17 electrons in a two-dimensional parabolic dot

N = 17 electrons have H = Σ½(pᵢ² + rᵢ²) + ΣV(rᵢⱼ) on ℝ², in oscillator units, with V = 0.25/r for each of 136 pair distances r. The ratio of the oscillator length to the effective Bohr radius is thus 0.25. E is the ground-state energy.

Bounds are rounded outwards (lower ones down, upper ones up), and the constants in the Onsager bound in the safe direction. Gaps come from the printed numbers.

Filling shells gives 2 × 1 + 4 × 2 + 6 × 3 + 5 × 4 = 48 for V = 0, of which 47 is internal. Keeping fractions x of the internal kinetic energy and y of the trap leaves 47√(xy).

Tangent: convexity in r² gives 1/r ≥ 3/(2 × 2.6) − r²/(2 × 2.6³). Over 136 pairs that uses 17 × 0.25/2.6³ = 0.24181 of the trap, so E ≥ 1 + 47√0.75819 + 51/2.6, at least 61.54.

Pairs: give them 0.05 of the kinetic energy and 0.29 of the trap, as 0.1p²/17 + 0.29r²/34 + 0.25/r each. Its levels are certified to be at least 0.1654 if even and 0.1664 if odd, and the Young diagram [2⁸,1] allows the most even pairs, (136 − 56)/2 = 40. So E ≥ 1 + 47√(0.95 × 0.71) + 40 × 0.1654 + 96 × 0.1664 ≥ 62.19. Giving them everything, as Hall and Post do, yields 50.38.

Onsager: centre a countercharge 17 on the centre of mass, ρ = 0, with surface density ∝ √(3.4² − ρ²). In the plane its potential is at least 12.75π(1 − ρ²/23.12)/3.4, and its self-energy is 86.7π/3.4. Spreading each electron on a sphere of radius 3.4/√51 costs at most √51/3.4. As field energy is positive, ΣV + 0.25478 × ½Σρᵢ² ≥ 0.25 × (120.165 − 35.708) up to rounding, so E ≥ 1 + 47√0.74522 + 21.114, at least 62.68.

From above, average the C(8, 5) determinants of least quanta at internal frequency Ω. By relative quanta q, with 1/r in units of √(πΩ/2):
q | pairs | ⟨1/r⟩ | product
0 | 259/16 | 1 | 16.188
1 | 12021/224 | 1/2 | 26.833
2 | 3543/224 | 1/2 | 7.908
3 | 3777/112 | 3/8 | 12.646
4 | 95/14 | 3/8 | 2.545
5 | 2025/224 | 5/16 | 2.825
6 | 25/32 | 5/16 | 0.244
The sum is 69.189, so the energy is 1 + 23.5(Ω + 1/Ω) + 21.679√Ω, and Ω = 0.81 gives E ≤ 68.56.

Relative to the shift 68.56 − 48, the gaps are 34% for the tangent, 31% for pairs and 29% for Onsager, so 62.68 ≤ E ≤ 68.56.

For other N:
N | free | tangent point | tangent bound | radius | Onsager | Ω | upper
8 | 16 | 2.2 | 19.29 | 3 | 18.90 | 0.85 | 21.01
16 | 44 | 2.55 | 56.10 | 3.35 | 56.95 | 0.82 | 62.38
18 | 52 | 2.65 | 67.05 | 3.4 | 68.53 | 0.81 | 74.87
34 | 134 | 3.1 | 181.29 | 3.9 | 191.99 | 0.78 | 206.47